A band-filling lower bound for the Hubbard model on the star lattice at n = 1

Spin-½ electrons move on an infinite two-dimensional lattice with sites A, B, C, D, E and F in each cell. Each cell's bonds, with the far end's cell offset in brackets, are of two types:
  α (in triangles): A–B, A–C, B–C, D–E, D–F, E–F, with t = 1
  β (between triangles): A–D, E–B(1,0), F–C(0,1), with t = 1.5
Each site has three bonds.

  H = −Σ_bonds t T_ij + Σ_sites U d_i,

with T_ij = Σ_σ (c†_iσ c_jσ + h.c.), n_i = n_i↑ + n_i↓ and d_i = n_i↑ n_i↓. Here U = 8. There is n = 1 electron per site, and e is the ground-state energy per site. How well does Pauli's principle for the Hubbard operators bound e?

Bounds are rounded outwards (lower ones down, upper ones up). Gaps and percentages come from the printed numbers.

All sites are equivalent, so a ground state averaged over lattice symmetries and spin rotations has ⟨n_iσ⟩ = 1/2. Split c_σ into ξ_σ = c_σ(1 − n_−σ) and η_σ = c_σ n_−σ. Their mean anticommutators are 1/2 and 1/2, with no cross term. On a site Σ_σ η†η = 2d and ξ†η = 0, so for any μ and λ, H − μN is a quadratic form in (ξ, η). Each level ε of the hopping matrix gives it the block [[ε − μ, ε − λ], [ε − λ, ε − μ + 4]]. Since 0 ≤ A†A ≤ {A, A†} for any sum A of these operators, the matching block of occupations lies between 0 and diag(1/2, 1/2). Its least energy f is the sum of the negative eigenvalues of that diagonal matrix times the form's block. They solve E² − τE + D = 0, with τ the product's trace and D its determinant. With both spins,
  e ≥ μ + 2 avg f(ε),
where avg is the mean over the levels.

At wave vector k the levels solve ε⁶ − 12.75ε⁴ + 4ε³ + (37.6875 − 4.5 cos k₁ − 4.5 cos k₂ − 4.5 cos(k₁ − k₂))ε² − (12 − 9 cos k₁ − 9 cos k₂ − 9 cos(k₁ − k₂))ε − 14.140625 + 5.625 cos k₁ + 5.625 cos k₂ + 5.625 cos(k₁ − k₂) = 0. Let w sum the products of t over the walks of j steps from A to each site. By j:
    1: 1.5 on D; 1 on B, C. Σw² = 4.25.
    2: 4.25 on A; 1.5 on E(−1,0), F(0,−1), E, F; 1 on B, C. Σw² = 29.0625.
    3: 9.375 on D; 7.5 on B, C; 2.25 on C(0,1), B(1,0); 2 on A; 1.5 on D(−1,0), E(−1,0), F(−1,0), D(0,−1), E(0,−1), F(0,−1), E, F. Σw² ≈ 232.52.
    4: 29.0625 on A; 14.25 on E(−1,0), F(0,−1), E, F; 11.75 on B, C; 6 on D; 3 on D(−1,0), F(−1,0), D(0,−1), E(0,−1); 2.25 on A(−1,0), C(−1,1), A(0,−1), A(0,1), B(0,1), C(0,1), B(1,−1), A(1,0), B(1,0), C(1,0). Σw² ≈ 2055.6.
The moment M_j = avg ε^j is (−1)^j w at the start, and M_2j = Σw². These and longer walks give M_1 = 0, M_2 = 4.25, M_3 = −2, M_4 = 29.0625, M_5 = −32.5, M_6 ≈ 232.52, M_7 = −404.25 and M_8 ≈ 2055.6. Numbers marked ≈ are rounded from exact fractions, which the later steps use.

A site's |t| add up to 3.5, so x = ε/3.5 lies in [−1, 1], and any polynomial p(x) ≤ f there gives a bound. It suffices that p ≤ 0, p ≤ τ and p² − τp + D ≥ 0, which exact root isolation confirms. The mean of x^j is M_j/3.5^j, shown rounded where it is long.
  μ = 1.9, λ = 0: τ = ε + 0.1, D = 0.05ε − 0.9975, p = −1.066x² + 1.75x − 1.017, and 1.9 + 2(−1.017 − 1.066 × 17/49) gives e ≥ −0.8737.
  μ = 1.8, λ = 0.1: τ = ε + 0.2, D = 0.15ε − 0.9925, p = 0.325x⁴ − 0.031x³ − 1.321x² + 1.824x − 0.921, and 1.8 + 2(−0.921 − 1.321 × 17/49 − 0.031 × (−16/343) + 0.325 × 0.19367) gives e ≥ −0.8299.
  μ = 1.9, λ = 0.1: τ = ε + 0.1, D = 0.1ε − 1, p = −0.294x⁶ + 0.007x⁵ + 0.742x⁴ − 0.052x³ − 1.476x² + 1.831x − 0.955, and 1.9 + 2(−0.955 − 1.476 × 17/49 − 0.052 × (−16/343) + 0.742 × 0.19367 + 0.007 × (−0.061879) − 0.294 × 0.12649) gives e ≥ −0.8172.
For the last, with each entry rounded from its exact value:
ε | τ | D | roots | f | p
−3.5 | −3.400 | −1.350 | −3.759, 0.359 | −3.759 | −3.769
−2.625 | −2.525 | −1.263 | −2.953, 0.428 | −2.953 | −2.956
−1.75 | −1.650 | −1.175 | −2.187, 0.537 | −2.187 | −2.191
−0.875 | −0.775 | −1.088 | −1.500, 0.725 | −1.500 | −1.501
0 | 0.100 | −1.000 | −0.951, 1.051 | −0.951 | −0.955
0.875 | 0.975 | −0.913 | −0.585, 1.560 | −0.585 | −0.587
1.75 | 1.850 | −0.825 | −0.371, 2.221 | −0.371 | −0.373
2.625 | 2.725 | −0.738 | −0.248, 2.973 | −0.248 | −0.250
3.5 | 3.600 | −0.650 | −0.172, 3.772 | −0.172 | −0.197

Upper bounds come from trial states. Uncorrelated sites, filled at random so as to minimize just the on-site terms, have energy 0. A Hartree–Fock state (local spins up to 0.44, hardly any net spin) gives e ≤ −0.4582. Separate strips holding 8/9 of the bonds, in matrix-product states of bond dimension 120, give e ≤ −0.6180. A gap is the distance from a lower bound to −0.6180, relative to the energy 0.6180 gained over the uncorrelated sites.

Higher degrees use longer walks:
highest degree allowed | μ | λ | lower bound | gap | seconds
2 | 1.9 | 0 | −0.8737 | 41% | 0.5
4 | 1.8 | 0.1 | −0.8299 | 34% | 0.5
6 | 1.9 | 0.1 | −0.8172 | 32% | 0.3
8 | 2.3 | 0.1 | −0.8129 | 32% | 0.5
12 | 2.31 | 0.1 | −0.8123 | 31% | 0.6
16 | 2.31 | 0.1 | −0.8123 | 31% | 0.7
24 | 2.33 | 0.1 | −0.8123 | 31% | 1

Bounding the two parts of H separately gives −1.8378 for the free band (at degree 24) and 0 for the on-site term, a gap of 197%. The table's last row closes 84% of that. With λ = μ, so that no multiple of ξ†η = 0 is added to H − μ Σ c†c, degree 24 gives −1.2307 in place of −0.8123.

Anderson's bound instead spreads one cell of H − μN over equivalent terms of an operator h on the sites A00 D00 E00 F00 C01 B10, numbered from 1, and takes its lowest level over all particle numbers. Sites are named by position, so B10 is site B of cell (1,0). The best weights, at μ = 4.77, round to
  h = −6(T_23 + T_24 + T_34)/3 − 4.5(T_12 + T_36 + T_45)/3 + 4.87(d_1 + d_5 + d_6)/3 + 43.13(d_2 + d_3 + d_4)/3 − 4.38(n_1 + n_5 + n_6)/3 − 24.24(n_2 + n_3 + n_4)/3.
With 0, 1, 2, … electrons the lowest levels are about 0.00, −12.29, −22.27, −26.97, −29.26, −31.16, −32.974, −32.79, −32.39, −30.86, −26.37, −17.80, −9.24. The proved minimum gives e ≥ [−32.9745 + 4.77 × 6]/6 ≥ −0.7258.
Below, n varies, and new upper bounds are from mean-field states.
n | separate parts | degree 24 | cluster | upper bound
1/4 | −0.8022 | −0.7942 | −0.8232 | −0.7054
1/2 | −1.4151 | −1.2923 | −1.2551 | −0.9761
3/4 | −1.7272 | −1.3144 | −1.2068 | −0.8251
1 | −1.8378 | −0.8123 | −0.7258 | −0.6180
The cluster beats the degree-24 bound at n = 1/2, 3/4 and 1.

Result: −0.7258 ≤ e ≤ −0.6180, a gap of 17%. The lower bound comes from the cluster, as worked above. The best mean-field energy found, −0.4582, is too high by 0.1598 to 0.2676.